Raising a lower bound with T1 and T2 operators, a few at a time: 4 electrons in 5 orbitals of vinyllithium with its C2–H4 bond stretched to 1.70 Å

Vinyllithium (C₂H₃Li, SMILES [Li]C=C, with its heavy atoms numbered from the left), with its C2–H4 bond stretched from 1.09 to 1.70 Å. Bond lengths in Å: C2–C3 1.33. We keep 4 electrons in 5 localized RHF/6-31G orbitals, and freeze the other 14. Filled in the mean field: 1 = σ(C2–H4), 2 = π(C2–C3). Empty: 3 = p(Li), 4 = π*(C2–C3), 5 = σ*(C2–H4).

Let a_p and b_p remove an up and a down electron from orbital p, and E_pq = a_p†a_q + b_p†b_q. Then H = Σ h_pq E_pq + ½ Σ (pq|rs) (E_pq E_rs − δ_qr E_ps) is defined by these rounded integrals, with h_pq = h_qp and (pq|rs) = (qp|rs) = (rs|pq). Any others are set to zero. That can drop small repulsion integrals, apart from their mean field, which we add to h. With that and the rounding, this H is only a model of the active space. Energies are in millihartree.
h11 = −1446, h22 = −1340, h33 = −585, h44 = −1114, h55 = −1168, h15 = −128, h23 = 111, h24 = −114, h34 = −13
(11|11) = 498, (11|22) = 292, (11|33) = 157, (11|44) = 332, (11|55) = 499, (22|22) = 432, (22|33) = 189, (22|44) = 449, (22|55) = 337, (33|33) = 213, (33|44) = 193, (33|55) = 170, (44|44) = 506, (44|55) = 397, (55|55) = 553
(12|12) = 8, (14|14) = 13, (15|15) = 156, (23|23) = 16, (24|24) = 131, (25|25) = 9, (34|34) = 10, (45|45) = 18
(11|15) = −26, (11|23) = −29, (11|24) = 69, (11|34) = −13, (22|15) = 81, (22|23) = −54, (22|24) = −14, (22|34) = 8, (33|15) = 27, (33|23) = 6, (33|24) = 12, (33|34) = −2, (44|15) = 108, (44|23) = −61, (44|24) = 27, (44|34) = −3, (55|15) = 24, (55|23) = −38, (55|24) = 93, (55|34) = −21
(12|13) = −2, (12|14) = 9, (12|25) = 8, (12|35) = −2, (12|45) = 10, (13|14) = −2, (13|25) = −2, (13|45) = −3, (14|25) = 10, (14|35) = −3, (14|45) = 14, (15|23) = −14, (15|24) = 39, (15|34) = −11, (23|24) = 8, (23|34) = −2, (24|34) = −34, (25|35) = −3, (25|45) = 12, (35|45) = −4

E₀ is the lowest energy of this finite-basis H for N↑ = 2 up and N↓ = 2 down electrons. Write u_p = a_p†a_p and d_p = b_p†b_p for the occupations. ⟨H⟩ is linear in the moments, the expectation values of normal-ordered products, which make up the reduced density matrices (RDMs). As H is real, we can take the state to be real, so that a product and its adjoint have the same moment. We also average every state over exchanging up and down, so that ⟨d1⟩ = ⟨u1⟩ and so on. Minimizing ⟨H⟩ over all values of the moments that meet a chosen set of necessary conditions is a semidefinite program, and gives a lower bound (the variational 2-RDM method, or bootstrap).

The N-representability conditions that we impose are:
- Sum rules: ⟨(N↑ − 2)X⟩ = ⟨(N↓ − 2)X⟩ = 0, where X is 1, a_p†a_q or b_p†b_q.
- The square O†O has ⟨O†O⟩ ≥ 0 for every real combination O of the operators in a chosen basis, so that their moment matrix ⟨A†B⟩ is positive semidefinite. It has a block for each way of changing N↑ and N↓, up to exchanging them: a†a (with b†b and 1), a†b, aa, ba, a†a†, a†b†, a and a†. Complete blocks give the P (pair), Q (hole pair) and G (particle–hole) conditions.

For a cubic operator O, the three-body terms cancel in the anticommutator {O†, O} = O†O + OO†, which we take as its square. So ⟨{O†, O}⟩ ≥ 0 is one more condition on the same moments (Erdahl). Cubic operators in the basis get blocks of their own, with entries ⟨{A†, B}⟩. The blocks are a†aa (with b†ba) and b†aa, which if complete give the T2 condition, and aaa and baa, which give T1.

This H is small enough to diagonalize, so we do that first. To make a trial state, we take the main kets of the exact lowest state, and optimize and round their amplitudes. This trial state, which we don't normalize, gives an upper bound. In its kets, pq creates the singlet pair a_p†b_q† + a_q†b_p†, and pp creates a_p†b_p†.
ψ = 1000|11 22⟩ − 188|11 44⟩ − 188|22 55⟩ + 36|44 55⟩ − 29|11 34⟩ + 27|12 45⟩ − 19|11 33⟩ + 16|15 22⟩ + 13|15 23⟩ − 12|11 23⟩ + 10|11 24⟩ − 9|15 24⟩ − 9|22 44⟩ − 5|11 55⟩ + 5|24 55⟩ + 5|34 55⟩ + 4|15 44⟩ + 4|33 55⟩ − 3|15 33⟩ − 3|15 34⟩
Its energy is U ≈ −3549.494, and its correlation energy, counted from its first ket, is 59. The orbitals hold 1.93, 1.92, 0.00, 0.07 and 0.07 electrons, each rounded separately. By the gap we mean U minus the lower bound, and by a gain or loss a rise or fall of the lower bound. We also use E₀ to judge our progress and decide when to stop.

We start with every linear and quadratic operator in the basis. The bound is then −3551.353.

At each step we look for single operators or small groups that would rule out the current minimizer, and shortlist them, mainly by cheap estimates that use ψ. We try each candidate by solving again, and keep the one that raises the bound most per operator. Those that we show or work through are picked afterwards: the winner, and a sample that favours large gains and violations. Choices are made before rounding, and ties or very near ties are broken arbitrarily. Gains, losses and computed bounds follow from the rounded gaps, so a very small gain or loss shows as zero. Moments, matrix entries, weights and other diagnostics are each rounded from unrounded values, so they can disagree in the last digits, or show as zero when small. Numbers are computed in floating point unless they are called proved. Proved bounds are rounded outwards, and the windows between them come from the printed numbers, as do percentages. By the minimizer we mean the optimal moments, taken near their analytic centre if they aren't unique.

The dual solution is a certificate: it writes ⟨H⟩ as the bound plus nonnegative terms, such as weighted squares. A term's slack is its value in ψ, so the slacks add up to the gap and show where the bound, or ψ, falls short. In a tight certificate, an operator's square can therefore have a large weight only if the operator nearly annihilates ψ. A certificate's split into squares isn't unique, so squares that we quote in different places can come from different splits. If a square averages to −v at the minimizer, forcing it up to zero should raise the bound by about kv²/2, where k is its stiffness. A new operator often gains more than that, since it allows other squares too. One extra solve gives the stiffness of every square: 1/k = gᵀ(∇²Φ)⁻¹g, where g is the gradient of that average with respect to the independent moments, and Φ = −μ Σ log det is the interior-point solver's barrier, summed over the blocks and scalar inequalities, at the central path's point with μ = gap/200.

Step 1. The gap is 1.859. We try 12 candidates, and show 6.
Slack in each block or other part of the certificate, leaving out any that rounds to zero: a†a 1.16, a†b 0.14, aa 0.20, ba 0.30, a†b† 0.06.
Terms with most slack, taking at most one from each block: the square of a5†a3 + b5†b3 − 0.66 a5†a4 − 0.66 b5†b4 + … with weight 24 has 0.48; the square of a4a2 − 0.47 a5a1 + 0.11 a4a3 + 0.08 a3a2 with weight 96 has 0.12; the square of b5a4 + b4a5 + 0.81 b3a1 + 0.81 b1a3 + … with weight 34 has 0.11.
(a) The minimizer has ⟨a1†b4†b5a2⟩ = −0.0125 (−0.0094 in ψ; coefficient 40 in ⟨H⟩, counting every term with this moment) and ⟨a1†a4†a5a2⟩ = −0.0152 (−0.0123 in ψ; coefficient −116 in ⟨H⟩). For A = a2†a5a1, B = b2†b1a5 and C = b4†b5a5,
⟨{A†, A}⟩ = ⟨u2⟩ − ⟨u1u2⟩ + ⟨u1u5⟩ − ⟨u2u5⟩ = 0.0001
⟨{A†, B}⟩ = −⟨a1†b2†b1a2⟩ = −0.0010, ⟨{B†, B}⟩ = ⟨u2⟩ − ⟨u1u2⟩ + ⟨u1d5⟩ − ⟨u2d5⟩ = 0.002
⟨{A†, C}⟩ = −⟨a1†b4†b5a2⟩ = 0.012, ⟨{B†, C}⟩ = ⟨a1†a4†a5a2⟩ = −0.015, ⟨{C†, C}⟩ = ⟨u4⟩ − ⟨u4u5⟩ − ⟨u4d5⟩ + ⟨u5d5⟩ = 0.064
So O = A − 0.8B − 0.4C has ⟨{O†, O}⟩ = −0.0060, against 0.0015 in ψ.
Adding a2†a5a1, b2†b1a5 and b4†b5a5 would give the enlarged matrix the lowest eigenvalue −0.0037, whose eigenvector's square has stiffness 23000, which suggests a gain of 0.16. They gain 0.427, though none of them helps alone.
(b) The minimizer has ⟨u5⟩ = 0.0380 (0.0366 in ψ) and ⟨u1d4⟩ = 0.0322 (0.0344 in ψ). For A = b4a5a1, B = b5a4a1 and C = b5a5a2,
⟨{A†, A}⟩ = 1 − ⟨u1⟩ − ⟨u4⟩ − ⟨u5⟩ + ⟨u1u5⟩ + ⟨u1d4⟩ + ⟨u4d5⟩ = 0.0001
⟨{A†, B}⟩ = ⟨a4†b5†b4a5⟩ = 0.0010, ⟨{B†, B}⟩ = 1 − ⟨u1⟩ − ⟨u4⟩ − ⟨u5⟩ + ⟨u1u4⟩ + ⟨u1d5⟩ + ⟨u4d5⟩ = 0.002
⟨{A†, C}⟩ = ⟨a1†b4†b5a2⟩ = −0.012, ⟨{B†, C}⟩ = ⟨a1†a4†a5a2⟩ = −0.015, ⟨{C†, C}⟩ = 1 − ⟨u2⟩ − 2⟨u5⟩ + ⟨u2u5⟩ + ⟨u2d5⟩ + ⟨u5d5⟩ = 0.065
So O = A + 0.7B + 0.3C has ⟨{O†, O}⟩ = −0.0052, against 0.00059 in ψ.
Adding b5a4a1, b4a5a1 and b5a5a2 would give eigenvalue −0.0035 and stiffness 59000, so we expect 0.36. They gain 0.450, though none of them helps alone.
(c) The minimizer has ⟨a1†b4†b5a2⟩ = −0.0125 (−0.0094 in ψ; coefficient 40 in ⟨H⟩). For A = a2†a5a1 and B = b4†b5a5,
⟨{A†, A}⟩ = ⟨u2⟩ − ⟨u1u2⟩ + ⟨u1u5⟩ − ⟨u2u5⟩ = 0.0001
⟨{A†, B}⟩ = −⟨a1†b4†b5a2⟩ = 0.0125, ⟨{B†, B}⟩ = ⟨u4⟩ − ⟨u4u5⟩ − ⟨u4d5⟩ + ⟨u5d5⟩ = 0.064
So O = A − 0.2B has ⟨{O†, O}⟩ = −0.0023, against 0.00035 in ψ.
Adding a2†a5a1 and b4†b5a5 would give eigenvalue −0.0022 and stiffness 150000, so we expect 0.36. They gain 0.384, though neither helps alone.
Gains from other candidates: b2†a5a1 → 0.006; b4†a5a2, b5†a5a1 and b5†a4a2 → 0.517; b4a5a1, b4a4a2 and b5a5a2 → 0.501.
We keep a2†a5a1 and b4†b5a5.

Step 2. The gap is 1.475. We try 31 candidates, and show 10.
(a) The minimizer has ⟨a1†a4†a5a2⟩ = −0.0154 (−0.0123 in ψ; coefficient −116 in ⟨H⟩) and ⟨a1†b2†b1a2⟩ = 0.0006 (0.0018 in ψ; coefficient 16 in ⟨H⟩). For A = b2†b1a5, B = a2†a5a1 and C = b4†b5a5,
⟨{A†, A}⟩ = ⟨u2⟩ − ⟨u1u2⟩ + ⟨u1d5⟩ − ⟨u2d5⟩ = 0.0027
⟨{A†, B}⟩ = −⟨a1†b2†b1a2⟩ = −0.0006, ⟨{B†, B}⟩ = ⟨u2⟩ − ⟨u1u2⟩ + ⟨u1u5⟩ − ⟨u2u5⟩ = 0.0013
⟨{A†, C}⟩ = ⟨a1†a4†a5a2⟩ = −0.0154, ⟨{B†, C}⟩ = −⟨a1†b4†b5a2⟩ = 0.0091, ⟨{C†, C}⟩ = ⟨u4⟩ − ⟨u4u5⟩ − ⟨u4d5⟩ + ⟨u5d5⟩ = 0.064
So O = A − 0.7B + 0.3C has ⟨{O†, O}⟩ = −0.0031, against 0.00094 in ψ.
Adding b2†b1a5 would give eigenvalue −0.0020 and stiffness 17000, so we expect 0.034. It gains 0.043.
(b) The minimizer has ⟨a1†b1†b2a2⟩ = 0.009 (0.002 in ψ; coefficient 16 in ⟨H⟩) and ⟨u1u5⟩ = 0.0001 (0.0007 in ψ). For A = a2†a5a1, B = b1†b2a5 and C = b4†b5a5,
⟨{A†, A}⟩ = ⟨u2⟩ − ⟨u1u2⟩ + ⟨u1u5⟩ − ⟨u2u5⟩ = 0.0013
⟨{A†, B}⟩ = −⟨a1†b1†b2a2⟩ = −0.0090, ⟨{B†, B}⟩ = ⟨u1⟩ − ⟨u1u2⟩ − ⟨u1d5⟩ + ⟨u2d5⟩ = 0.07
⟨{A†, C}⟩ = −⟨a1†b4†b5a2⟩ = 0.0091, ⟨{B†, C}⟩ = ⟨a1†a5†a4a2⟩ = 0.000, ⟨{C†, C}⟩ = ⟨u4⟩ − ⟨u4u5⟩ − ⟨u4d5⟩ + ⟨u5d5⟩ = 0.06
So O = A + 0.1B − 0.1C has ⟨{O†, O}⟩ = −0.0010, against 0.00044 in ψ.
Adding b1†b2a5 would give eigenvalue −0.0012 and stiffness 210000, so we expect 0.15. It gains 0.217.
Gains from other candidates: a1†a5a2, b2†b5a1 and b2†b1a5 → 0.241; b1†b4a1 → 0.037; b3†b1a5 → 0.002; b5†b2a1 → 0.041; b5†b4a5 → 0.034; b1†a5a2, b2†a5a1 and b2†a4a2 → 0.251; b3†a5a1 → 0.001; b1a5a1 and b4a5a4 → 0.100.
We keep b1†b2a5, which takes two electrons from π(C2–C3) and σ*(C2–H4) and puts one into σ(C2–H4).

Step 3. The gap is 1.258. We try 32 candidates, and show 7.
Terms with most slack: the square of a1†a5 + b1†b5 + 0.43 a2†a4 + 0.43 b2†b4 + … with weight 218 has 0.34; the square of a1†b5 − 0.69 a2†b2 + 0.66 a5†b5 + 0.47 a1†b1 + … with weight 20 has 0.08.
Gains from some candidates: a1†a5a2, b1†b4a1, b1†b5a2, b2†b4a2 and b5†b4a5 → 0.232; b1†b4a1 → 0.011; b1†b4a1, b1†b5a2, b2†b4a2 and b5†b4a5 → 0.182; b2†b5a1 → 0.032; b2†b1a5 → 0.031; b3†b5a1 → 0.002; b1a5a1 and b4a5a4 → 0.043.
A larger group can help where its members can't. So when progress is slow, we may also add many of a block's operators at once, and repeatedly drop those that the certificate needs least. Of the groups along the way that are small enough for one step (never over 14) and keep over 15% of the gain that the pruning starts with, we take the one that gains most per operator. Blocks that are hardly violated or lack fewer than four operators are left out. A dash means that the operators added gain too little to be worth pruning, or that pruning left no such group. In block a†aa the pruning starts from only 64 of the missing operators.
block | lowest eigenvalue if complete | missing operators | gain from all | group left by pruning | its gain | per operator
a†aa | −0.0067 | 172 | 1.203 | a1†a5a2, u2a4, d1a4, b2†b4a2, d4a4, d5a4, b5†b4a5 | 0.193 | 0.028
b†aa | −0.0041 | 50 | 0.829 | b1†a2a1, b1†a5a3, b4†a5a1, b4†a4a2, b5†a3a1, b5†a4a1, b5†a5a2 | 0.253 | 0.036
baa | −0.0039 | 50 | 0.810 | b5a2a1, b1a3a1, b1a4a1, b1a5a1, b2a5a1, b4a5a1, b2a3a2, b2a4a2, b1a5a2, b5a5a2, b3a4a3, b4a4a3, b5a5a3 | 0.377 | 0.029
We keep a1†a5a2, b1†b4a1, b1†b5a2, b2†b4a2 and b5†b4a5.

Step 4. The gap is 1.026. We try 48 candidates, and show 6.
Slack by part: a†a 0.64, a†b 0.05, aa 0.04, ba 0.18, a†b† 0.05, a†aa 0.07.
Gains from some candidates: a3†a5a1 and u5a4 → 0.022; b2†b5a1 → 0.003; b3†b5a5 → 0.022; b5†b3a5 → 0.008; b3†a4a1, b4†a4a1 and b4†a5a2 → 0.018; b1a5a1 and b4a5a4 → 0.034.
We again add many operators at once and prune them. In block a†aa the pruning starts from only 64 of the missing operators.
block | lowest eigenvalue if complete | missing operators | gain from all | group left by pruning | its gain | per operator
a†aa | −0.0037 | 167 | 0.971 | u2a4, d1a4, b2†b5a1, b2†b1a5, d4a4, d5a4 | 0.119 | 0.020
b†aa | −0.0021 | 50 | 0.597 | b1†a5a3, b2†a2a1, b2†a4a1, b2†a5a1, b2†a5a3, b3†a4a1, b4†a2a1, b4†a4a1, b4†a5a1, b4†a4a2, b4†a5a2, b5†a3a1, b5†a4a1, b5†a5a2 | 0.191 | 0.014
baa | −0.0021 | 50 | 0.578 | b5a2a1, b1a3a1, b1a4a1, b5a4a1, b1a5a1, b2a5a1, b4a5a1, b2a3a2, b2a4a2, b1a5a2, b5a5a2, b3a4a3, b4a4a3, b5a5a3 | 0.182 | 0.013
We keep b3†b5a5, which takes two electrons from σ*(C2–H4) and puts one into p(Li).

Step 5. The gap is 1.004. We try 49 candidates, and show 5.
Gains from some candidates: a3†a5a1, a4†a5a1, b3†b1a5, b4†b1a5 and b5†b1a4 → 0.075; a4†a5a1 and b4†b1a5 → 0.016; b2†b5a1 → 0.008; b1†a2a1, b4†a3a2, b4†a4a2, b5†a4a1 and b5†a5a2 → 0.047; b4a2a1, b1a4a2 and b5a4a2 → 0.021.
We again add many operators at once and prune them. In block a†aa the pruning starts from only 64 of the missing operators.
block | lowest eigenvalue if complete | missing operators | gain from all | group left by pruning | its gain | per operator
a†aa | −0.0036 | 166 | 0.949 | b2†b5a1, b4†b5a1, b4†b2a3, b4†b2a4, b4†b1a5, b5†b1a4 | 0.090 | 0.015
b†aa | −0.0021 | 50 | 0.575 | b1†a2a1, b1†a5a3, b2†a5a1, b2†a4a2, b2†a4a3, b4†a5a1, b4†a3a2, b4†a4a2, b5†a3a1, b5†a4a1, b5†a5a2 | 0.168 | 0.015
baa | −0.0020 | 50 | 0.556 | b5a2a1, b1a3a1, b1a4a1, b1a5a1, b4a5a1, b2a4a2, b1a5a2, b5a5a2, b3a4a3, b4a4a3, b1a5a3, b5a5a3, b1a5a4 | 0.154 | 0.012
We keep b1†a2a1, b1†a5a3, b2†a5a1, b2†a4a2, b2†a4a3, b4†a5a1, b4†a3a2, b4†a4a2, b5†a3a1, b5†a4a1 and b5†a5a2.

Step 6. The gap is 0.836. We try 29 candidates, and show 5.
Terms with most slack: the square of a1†a5 + b1†b5 + 0.43 a2†a4 + 0.43 b2†b4 + … with weight 216 has 0.30.
Gains from some candidates: b2†b5a1 → 0.033; b2†b1a5 → 0.002; b1†a5a4 → 0.033; b1†a5a4 and b5†a5a4 → 0.061; b5†a5a3 → 0.008.
We again add many operators at once and prune them. In block a†aa the pruning starts from only 64 of the missing operators.
block | lowest eigenvalue if complete | missing operators | gain from all | group left by pruning | its gain | per operator
a†aa | −0.0020 | 166 | 0.781 | u2a4, b2†b5a1 | 0.033 | 0.017
b†aa | −0.0015 | 39 | 0.407 | b1†a5a4, b2†a2a1, b4†a4a1, b5†a5a4 | 0.062 | 0.016
baa | −0.0011 | 50 | 0.395 | b4a2a1, b1a5a1, b5a5a1, b2a4a2, b3a4a3, b4a4a3 | 0.062 | 0.010
We keep b2†b5a1, which takes two electrons from σ(C2–H4) and σ*(C2–H4) and puts one into π(C2–C3).

Step 7. The gap is 0.803. We try 30 candidates, and show 9.
The minimizer has ⟨u1d4⟩ = 0.0352 (0.0344 in ψ) and ⟨d1a2†a4⟩ = 0.0082 (0.0075 in ψ; coefficient 276 in ⟨H⟩). For A = b4†a5a1, B = b2†a5a1, C = b5†a5a4 and D = b5†a4a1,
⟨{A†, A}⟩ = ⟨u4⟩ + ⟨u1u5⟩ − ⟨u1d4⟩ − ⟨u4d5⟩ = 0.000206
⟨{A†, B}⟩ = ⟨a2†a4⟩ − ⟨d1a2†a4⟩ − ⟨d5a2†a4⟩ = 0.000011, ⟨{B†, B}⟩ = ⟨u2⟩ + ⟨u1u5⟩ − ⟨u1d2⟩ − ⟨u2d5⟩ = 0.00020
⟨{A†, C}⟩ = −⟨a1†b5†b4a4⟩ = 0.000261, ⟨{B†, C}⟩ = −⟨a1†b5†b2a4⟩ = 0.00028, ⟨{C†, C}⟩ = ⟨u5⟩ + ⟨u4u5⟩ − ⟨u4d5⟩ − ⟨u5d5⟩ = 0.00066
⟨{A†, D}⟩ = −⟨a4†b4†b5a5⟩ = −0.00360, ⟨{B†, D}⟩ = −⟨a2†b4†b5a5⟩ = −0.0002, ⟨{C†, D}⟩ = −⟨u4a1†a5⟩ + ⟨d5a1†a5⟩ = −0.0015, ⟨{D†, D}⟩ = ⟨u5⟩ + ⟨u1u4⟩ − ⟨u1d5⟩ − ⟨u4d5⟩ = 0.069
So O = A + 0.4B − 0.4C + 0.04D has ⟨{O†, O}⟩ = −0.000082, against 0.000083 in ψ.
Adding b5†a5a4 would give eigenvalue −0.00012 and stiffness 250000, so we expect 0.002. It gains 0.004.
Other candidates:
add | lowest eigenvector of the enlarged matrix | eigenvalue −v | eigenvector's square in ψ | k | kv²/2 | gain
a3†a5a1 | 0.8 b2†b5a1 + 0.5 a3†a5a1 + 0.3 b1†b4a1 + 0.2 b5†b4a5 + … | −0.00035 | 0.00042 | 51000 | 0.003 | 0.003
a4†a3a2 | 0.8 b2†b5a1 + 0.5 b2†b4a2 − 0.3 b5†b4a5 − 0.03 a4†a3a2 + … | −0.000020 | 0.00043 | 2600000 | 0.001 | 0.003
b2†b5a5 | 0.9 b2†b5a1 + 0.3 b2†b4a2 − 0.1 b5†b4a5 + 0.015 b2†b5a5 + … | −0.00019 | 0.00025 | 820000 | 0.015 | 0.024
b4†b1a5 | 0.9 a2†a5a1 − 0.3 b2†b5a1 − 0.3 b4†b1a5 − 0.2 b5†b4a5 + … | −0.00010 | 0.00018 | 190000 | 0.001 | 0.003
b1†a5a4 | 0.7 b5†a3a1 + 0.5 b4†a5a1 − 0.3 b5†a5a2 − 0.03 b1†a5a4 + … | −0.00024 | 0.00011 | 970000 | 0.028 | 0.027
b1†a5a4, b5†a5a4 | 0.6 b5†a3a1 + 0.5 b5†a5a4 − 0.4 b5†a5a2 + 0.2 b4†a3a2 + … | −0.00040 | 0.00011 | 190000 | 0.015 | 0.039
b5†a2a1 | 0.5 b1†a2a1 + 0.5 b2†a4a2 + 0.4 b4†a4a2 + 0.024 b5†a2a1 + … | −0.00020 | 0.00021 | 160000 | 0.003 | 0.009
b1a5a1, b2a5a4, b4a5a4 | 0.9 b1a5a1 + 0.3 b2a5a4 + 0.018 b4a5a4 | −0.00052 | 0.00022 | 190000 | 0.026 | 0.024
We keep b1†a5a4, which takes two electrons from π*(C2–C3) and σ*(C2–H4) and puts one into σ(C2–H4).

Step 8. The gap is 0.776. We try 31 candidates, and show 9.
(a) The minimizer has ⟨u5⟩ = 0.0374 (0.0366 in ψ). For A = b1a5a1, B = b2a5a4 and C = b4a5a4,
⟨{A†, A}⟩ = 1 − 2⟨u1⟩ − ⟨u5⟩ + ⟨u1u5⟩ + ⟨u1d1⟩ + ⟨u1d5⟩ = 0.00001
⟨{A†, B}⟩ = ⟨a1†b1†b4a2⟩ = −0.00060, ⟨{B†, B}⟩ = 1 − ⟨u2⟩ − ⟨u4⟩ − ⟨u5⟩ + ⟨u2d4⟩ + ⟨u2d5⟩ + ⟨u4u5⟩ = 0.0014
⟨{A†, C}⟩ = ⟨a1†b1†b4a4⟩ = −0.014, ⟨{B†, C}⟩ = −⟨a2†a4⟩ + ⟨d4a2†a4⟩ + ⟨d5a2†a4⟩ = −0.010, ⟨{C†, C}⟩ = 1 − 2⟨u4⟩ − ⟨u5⟩ + ⟨u4u5⟩ + ⟨u4d4⟩ + ⟨u4d5⟩ = 0.93
So O = A + 0.4B + 0.02C has ⟨{O†, O}⟩ = −0.00059, against 0.00030 in ψ.
Adding b1a5a1, b2a5a4 and b4a5a4 would give eigenvalue −0.00050 and stiffness 190000, so we expect 0.024. They gain 0.019, though none of them helps alone.
(b) The minimizer has ⟨u2u5⟩ = 0.0359 (0.0343 in ψ) and ⟨u2d5⟩ = 0.0351 (0.0339 in ψ). For A = b2†b5a1, B = b2†b1a5, C = b4†b5a5 and D = b1†b5a2,
⟨{A†, A}⟩ = ⟨u2⟩ − ⟨u1d2⟩ + ⟨u1d5⟩ − ⟨u2u5⟩ = 0.00064
⟨{A†, B}⟩ = ⟨a1†b5†b1a5⟩ = 0.00139, ⟨{B†, B}⟩ = ⟨u2⟩ − ⟨u1u2⟩ + ⟨u1d5⟩ − ⟨u2d5⟩ = 0.00367
⟨{A†, C}⟩ = −⟨a1†b4†b2a5⟩ = −0.00340, ⟨{B†, C}⟩ = ⟨a1†a4†a5a2⟩ = −0.0138, ⟨{C†, C}⟩ = ⟨u4⟩ − ⟨u4u5⟩ − ⟨u4d5⟩ + ⟨u5d5⟩ = 0.069
⟨{A†, D}⟩ = −⟨a1†b1†b2a2⟩ = −0.0033, ⟨{B†, D}⟩ = 0, ⟨{C†, D}⟩ = −⟨a1†b5†b2a4⟩ = 0.000, ⟨{D†, D}⟩ = ⟨u1⟩ − ⟨u1u5⟩ − ⟨u1d2⟩ + ⟨u2d5⟩ = 0.070
So O = A − 0.7B − 0.1C + 0.05D has ⟨{O†, O}⟩ = −0.00022, against 0.00014 in ψ.
Adding b2†b1a5 would give eigenvalue −0.00027 and stiffness 380000, so we expect 0.014. It gains 0.029.
Gains from other candidates: u5a2 → 0.002; b2†b5a5 → 0.021; b3†b5a1 → 0.002; b3†b4a3 → 0.002; b1†a5a2 → 0.012; b5†a5a3 → 0.007; b5†a5a4 → 0.012.
We keep b2†b1a5, which takes two electrons from σ(C2–H4) and σ*(C2–H4) and puts one into π(C2–C3). Since b2†b1a5 takes an electron from the nearly empty σ*(C2–H4), and its adjoint puts an electron into the nearly full σ(C2–H4), both nearly annihilate ψ, and its square averages to only 0.0031 there. The new certificate has b2†b1a5 in the square of b2†b5a1 − 0.59 b2†b1a5 − 0.36 b5†b4a5 − 0.26 b1†b4a1 + …, with weight 98.

Step 9. The gap is 0.747. We try 48 candidates, and show 9.
(a) The minimizer has ⟨d5a3†a4⟩ = −0.0009 (−0.0003 in ψ; coefficient −84 in ⟨H⟩) and ⟨u5d5⟩ = 0.0347 (0.0340 in ψ). For A = b5†a5a3, B = b5†a5a4, C = b4†a4a3 and D = b2†a4a2,
⟨{A†, A}⟩ = ⟨u5⟩ + ⟨u3u5⟩ − ⟨u3d5⟩ − ⟨u5d5⟩ = 0.00257
⟨{A†, B}⟩ = ⟨u5a3†a4⟩ − ⟨d5a3†a4⟩ = 0.00096, ⟨{B†, B}⟩ = ⟨u5⟩ + ⟨u4u5⟩ − ⟨u4d5⟩ − ⟨u5d5⟩ = 0.00072
⟨{A†, C}⟩ = −⟨a4†b5†b4a5⟩ = −0.00198, ⟨{B†, C}⟩ = ⟨a3†b5†b4a5⟩ = −0.00054, ⟨{C†, C}⟩ = ⟨u4⟩ + ⟨u3u4⟩ − ⟨u3d4⟩ − ⟨u4d4⟩ = 0.00203
⟨{A†, D}⟩ = 0, ⟨{B†, D}⟩ = ⟨a2†b5†b2a5⟩ = −0.00058, ⟨{C†, D}⟩ = −⟨a2†b3†b2a4⟩ = 0.00081, ⟨{D†, D}⟩ = ⟨u2⟩ + ⟨u2u4⟩ − ⟨u2d2⟩ − ⟨u2d4⟩ = 0.00165
So O = A − B + 0.9C − 0.7D has ⟨{O†, O}⟩ = −0.00060, against 0.0011 in ψ.
Adding b4†a4a3, b5†a5a3 and b5†a5a4 would give eigenvalue −0.00052 and stiffness 110000, so we expect 0.015. They gain 0.057, and separately they gain 0.008, 0.006 and 0.008.
(b) The minimizer has ⟨u2d5⟩ = 0.0351 (0.0339 in ψ) and ⟨u5d5⟩ = 0.0347 (0.0340 in ψ). For A = b2†a5a1, B = b5†a5a4 and C = b5†a5a3,
⟨{A†, A}⟩ = ⟨u2⟩ + ⟨u1u5⟩ − ⟨u1d2⟩ − ⟨u2d5⟩ = 0.00020
⟨{A†, B}⟩ = −⟨a1†b5†b2a4⟩ = 0.00027, ⟨{B†, B}⟩ = ⟨u5⟩ + ⟨u4u5⟩ − ⟨u4d5⟩ − ⟨u5d5⟩ = 0.00072
⟨{A†, C}⟩ = −⟨a1†b5†b2a3⟩ = −0.00025, ⟨{B†, C}⟩ = ⟨u5a3†a4⟩ − ⟨d5a3†a4⟩ = 0.00096, ⟨{C†, C}⟩ = ⟨u5⟩ + ⟨u3u5⟩ − ⟨u3d5⟩ − ⟨u5d5⟩ = 0.0026
So O = A − 0.8B + 0.4C has ⟨{O†, O}⟩ = −0.00017, against 0.00054 in ψ.
Adding b5†a5a3 and b5†a5a4 would give eigenvalue −0.00043 and stiffness 100000, so we expect 0.009. They gain 0.025, and separately they gain 0.006 and 0.008.
Gains from other candidates: a3†a5a1 → 0.003; a4†a5a1 → 0.010; b1†a3a1 and b2†a3a2 → 0.029; b2†a3a2 → 0.017; b3†a5a1 → 0.008; b5†a5a4 → 0.008; b1a5a1, b1a4a2 and b2a5a4 → 0.009.
We keep b4†a4a3, b5†a5a3 and b5†a5a4.

Step 10. The gap is 0.690. We try 30 candidates, and show 6.
add | eigenvector | −v | in ψ | k | kv²/2 | gain
a3†a5a1, b3†b1a5, b4†b1a5 | 0.5 a3†a5a1 + 0.4 b2†b5a1 + 0.4 b5†b4a5 + 0.3 b4†b1a5 + … | −0.00023 | 0.00025 | 81000 | 0.002 | 0.004
b2†b3a2 | 0.7 b2†b5a1 − 0.6 b2†b1a5 − 0.5 a2†a5a1 − 0.06 b2†b3a2 + … | −0.0000093 | 0.000033 | 640000 | <0.001 | 0.000
b3†b1a5 | 0.9 a2†a5a1 − 0.2 b5†b4a5 + 0.2 b2†b5a1 − 0.1 b3†b1a5 + … | −0.000023 | 0.000076 | 420000 | <0.001 | 0.001
b5†b3a5 | a2†a5a1 − 0.2 b5†b4a5 − 0.1 b4†b5a5 + 0.09 b5†b3a5 + … | −0.000021 | 0.000087 | 950000 | <0.001 | 0.001
b1†a5a2 | 0.5 b4†a5a1 + 0.5 b2†a4a2 − 0.3 b4†a4a3 − 0.09 b1†a5a2 + … | −0.00016 | 0.000088 | 960000 | 0.012 | 0.021
b3†a4a2 | 0.7 b3†a4a2 − 0.5 b5†a5a2 + 0.3 b5†a5a4 + 0.2 b2†a4a2 + … | −0.00019 | 0.00018 | 97000 | 0.002 | 0.004
We keep b1†a5a2, which takes two electrons from π(C2–C3) and σ*(C2–H4) and puts one into σ(C2–H4).

Step 11. The gap is 0.669. We try 41 candidates, and show 4.
Gains from some candidates: a3†a5a1 and b3†b1a5 → 0.001; b3†a4a2 → 0.008; b5†a2a1 → 0.011; b4a2a1, b2a3a1 and b1a4a2 → 0.001.
We again add many operators at once and prune them. In block a†aa the pruning starts from only 64 of the missing operators.
block | lowest eigenvalue if complete | missing operators | gain from all | group left by pruning | its gain | per operator
a†aa | −0.0013 | 164 | 0.615 | u2a3, u2a4, d1a4, d2a3, b3†b2a2, d4a4, d5a4 | 0.009 | 0.0013
b†aa | −0.00091 | 34 | 0.241 | b1†a3a2, b1†a4a2, b1†a4a3, b2†a2a1, b2†a4a1, b3†a4a1, b4†a2a1, b4†a4a1, b4†a5a2, b4†a5a4, b5†a5a1, b5†a3a2, b5†a4a2, b5†a4a3 | 0.084 | 0.0060
baa | −0.00081 | 50 | 0.239 | b2a2a1, b4a2a1, b2a4a1, b4a4a1, b1a5a1, b5a5a1, b2a4a2, b2a5a2, b3a4a3, b4a4a3, b4a5a3, b3a5a4 | 0.078 | 0.0065
We keep b5†a2a1, which takes two electrons from σ(C2–H4) and π(C2–C3) and puts one into σ*(C2–H4).

In tables, O combines the new operators, and perhaps some already in the basis, so that its square has a negative average at the minimizer.

Steps 12 to 15, showing only what we keep:
step | gap | add | O | ⟨{O†, O}⟩ | in ψ | gain
12 | 0.658 | b3†a4a2 | b3†a4a2 − 0.9 b4†a4a2 − 0.8 b5†a5a2 − 0.4 b5†a3a1 − 0.08 b1†a5a3 − 0.02 b5†a2a1 | −0.00032 | 0.00031 | 0.018
13 | 0.640 | b1†a3a1 | (no short one found with round coefficients and a sizeable violation) | – | – | 0.018
14 | 0.622 | b3†a5a1 | (no short one found with round coefficients and a sizeable violation) | – | – | 0.014
15 | 0.608 | b3†a3a2 | b3†a3a2 + 0.9 b1†a2a1 + 0.4 b4†a4a2 − 0.3 b3†a4a2 − 0.13 b4†a3a2 + 0.015 b5†a2a1 | −0.00011 | 0.00015 | 0.009

Step 16. The gap is 0.599. We try 31 candidates, and show 7.
Slack by part: a†a 0.42, aa 0.02, ba 0.08, a†b† 0.01, b†aa 0.07.
Terms with most slack: the square of a1†a5 + b1†b5 + 0.59 a2†a4 + 0.59 b2†b4 + … with weight 173 has 0.26; the square of b5a3 + b3a5 − 0.89 b5a4 − 0.89 b4a5 + … with weight 52 has 0.06.
Gains from some candidates: a4†a5a1 → 0.001; b2†b5a5 → 0.001; b1†a4a1 → 0.003; b2†a3a2 → 0.006; b3†a4a3 → 0.005; b4a4a1, b1a5a1 and b5a5a1 → 0.007; b1a5a1 and b2a5a2 → 0.001.
We again add many operators at once and prune them. In block a†aa the pruning starts from only 64 of the missing operators.
block | lowest eigenvalue if complete | missing operators | gain from all | group left by pruning | its gain | per operator
a†aa | −0.0010 | 164 | 0.546 | – | – | –
b†aa | −0.00071 | 29 | 0.171 | b1†a3a2, b1†a4a2, b1†a4a3, b2†a2a1, b2†a4a1, b3†a4a1, b4†a2a1, b4†a4a1, b4†a5a2, b5†a3a2, b5†a4a2, b5†a4a3 | 0.037 | 0.0031
baa | −0.00061 | 50 | 0.185 | b2a2a1, b4a2a1, b2a4a1, b4a4a1, b1a5a1, b5a5a1, b2a5a2, b4a5a2, b4a5a3, b3a5a4 | 0.082 | 0.0082
We keep b2a2a1, b4a2a1, b2a4a1, b4a4a1, b1a5a1, b5a5a1, b2a5a2, b4a5a2, b4a5a3 and b3a5a4.

Step 17, showing only what we keep:
step | gap | add | O | ⟨{O†, O}⟩ | in ψ | gain
17 | 0.517 | b1†a4a1 | (no short one found with round coefficients and a sizeable violation) | – | – | 0.009

At step 17 we also tried adding many operators at once and pruning them, but got no better small group. With 43 operators added, the bound is −3550.002 and the gap is 0.508. We stop here, after trying two more steps and undoing them, because they gain little per operator. The first one's best candidate, b3a5a3, would gain only 0.006. Adding many operators at once and pruning them gives no better small group.

To judge what completing one block would gain, we can add up kv²/2 over the negative eigenvectors that it would have at the last minimizer:
block | lowest eigenvalue | Σ kv²/2 | gain
a†aa | −0.00087 | 0.67 | 0.455
b†aa | −0.00054 | 0.083 | 0.122
aaa | 0 | 0 | 0.000
baa | −0.00029 | 0.036 | 0.096
Completing every cubic block would leave a gap of 0.052.

Call an orbital full if it holds over 1.5 electrons in ψ, empty if under 0.5, and otherwise half-full. This is what the bound loses when a whole class of operators is taken out of the basis, leaving aside the constant and any linear operators:
takes electrons from | puts them into | operators | loss
empty, full | full | 13 | 0.112
empty, empty | empty | 6 | 0.068
full, full | full | 1 | 0.041
empty, empty | full | 3 | 0.149
empty, full | empty | 9 | 0.311
full, full | empty | 1 | 0.018
full, full, full | – | 1 | 0.029
empty, full, full | – | 4 | 0.088
empty, empty, full | – | 3 | 0.074
empty, empty, empty | – | 2 | 0.048

The sum-of-squares certificate for the conditions that we chose, rounded to rational numbers and verified in exact arithmetic, proves E₀ ≥ −3550.003. These are some of its main squares:
weight | operator | slack
172 | a1†a5 + 0.9 b1†b5 + 0.38 a2†a4 − 0.37 b2†b3 + … | 0.19
219 | b5†a3a1 − 0.41 b1†a2a1 − 0.33 b5†a5a2 + 0.32 b4†a5a1 + … | 0.03
169 | b2a4a1 + 0.74 b4a2a1 + 0.23 b2a5a2 − 0.1 b4a4a1 + … | 0.02
160 | b4†a4a2 − 0.38 b4†a5a1 + 0.31 b1†a2a1 + 0.16 b2†a4a2 + … | 0.004
113 | b5†a5a4 + 0.47 b4†a3a2 − 0.43 b2†a5a1 − 0.38 b1†a4a1 + … | 0.02
39 | b1†a2a1 − 0.59 b4†a5a1 − 0.53 b2†a5a1 + 0.46 b4†a3a2 + … | 0.01
Since b4†a5a1 takes an electron from the nearly empty σ*(C2–H4), and its adjoint puts an electron into the nearly full σ(C2–H4), both nearly annihilate ψ, and its square averages to only 0.0001 there.

With the trial state, we have proved −3550.003 ≤ E₀ ≤ −3549.494, a window of 0.509, or 0.86% of ψ's correlation energy. Our earlier diagonalization gave E₀ ≈ −3549.517, so the lower bound is off by 0.486 and the upper by 0.023.